Exact dimer ground states of a spin-½ chain with one dimer and a lone spin per cell

Each cell n ∈ ℤ has spins aₙ, bₙ and cₙ of length ½ (ħ = 1), in that order. With Tₙ = aₙ + bₙ,

H = D + λV, D = Σₙ 0.5 Tₙ², V = Σₙ [aₙ·Tₙ₊₁ + cₙ·Tₙ₊₁ + bₙ₊₁·Tₙ + cₙ₊₁·Tₙ].

Singlets on these dimers have energy 0. Bracket the range −λ₋ ≤ λ ≤ λ₊ in which no state is lower.

Bounds are rounded outwards (lower ones down, upper ones up), but values after ≈ are rounded to the nearest. Percentages come from the printed bounds.

If C is a spin, or a sum of spins, outside a dimer of total spin T, and has length at most ℓ, then −r T²/2 ≤ C·T ≤ ℓ T²/2, with r = 1 for ℓ = ½ and ℓ + 1 otherwise, the triplet being the worst case. H ≥ 0 as long as each dimer's term in D pays for its terms in λV.

For λ > 0, the terms of V, grouped by dimer, obey (aₙ₋₁ + cₙ₋₁ + bₙ₊₁ + cₙ₊₁)·Tₙ ≥ −3 Tₙ²/2, so λ₊ ≥ 1/3.

Any state with ⟨λV⟩ < 0 wins once |λ| > ⟨D⟩/|⟨V⟩|. Trial states that gained little or nothing are left out. As a product state that repeats every two cells, couple a₁ + c₁ (spin 1) with b₂ to total spin ½, pointing up, so that, for example, ⟨a₁·b₂⟩ = −1/2, ⟨aᶻ₁⟩ = 1/3 and ⟨bᶻ₂⟩ = −1/6; likewise a₂ + c₂ with b₃, pointing down. Per cell this has ⟨D⟩ = 29/36 and ⟨V⟩ = −23/12, so λ₊ ≤ 29/69 ≈ 0.4203. The best state of a finite run, with singlets and unpolarized lone spins elsewhere, gives λ₊ ≤ 0.4028 on a₁…c₃ (total spin ½), 0.3854 on c₁…c₄ (0) and 0.3737 on a₁…c₄ (0). Matrix-product states of bond dimension χ give λ₊ ≤ 0.9234/2.5011 ≤ 0.3692 (χ = 4), 0.8847/2.4758 ≤ 0.3574 (χ = 8), 0.8653/2.4427 ≤ 0.3543 (χ = 16) and 0.8610/2.4373 ≤ 0.3533 (χ = 32). Sharing each term among its copies in a cluster, equally or optimally, gives these lower bounds on λ₊:

best cluster tried of each length | equal shares | optimized | short of 0.3533 by | time
a₁…c₂ | 0.2499 | 0.2499 | 29% | 0.02 s
c₁…c₃ | 0.267 | 0.2899 | 18% | 0.02 s
b₁…c₃ | 0.267 | 0.2899 | 18% | 0.03 s
a₁…c₃ | 0.268 | 0.333 | 5.7% | 0.05 s
c₁…c₄ | 0.283 | 0.333 | 5.7% | 0.1 s
a₁…b₄ | 0.258 | 0.33337 | 5.6% | 0.7 s
a₁…c₄ | 0.280 | 0.338 | 4.3% | 4 s

So 0.338 ≤ λ₊ ≤ 0.3533. The lower bound comes from the row a₁…c₄, and the upper from the state with χ = 32, by separate certificates that are not printed.

For λ < 0, the terms of −V, grouped by dimer, obey −(aₙ₋₁ + cₙ₋₁ + bₙ₊₁ + cₙ₊₁)·Tₙ ≥ −2 Tₙ²/2, so λ₋ ≥ 1/2.

As a product state that repeats every cell, point a₁, b₁, c₁ up. Per cell this has ⟨D⟩ = 1 and ⟨V⟩ = 2, so λ₋ ≤ 1/2. So λ₋ = 1/2 exactly.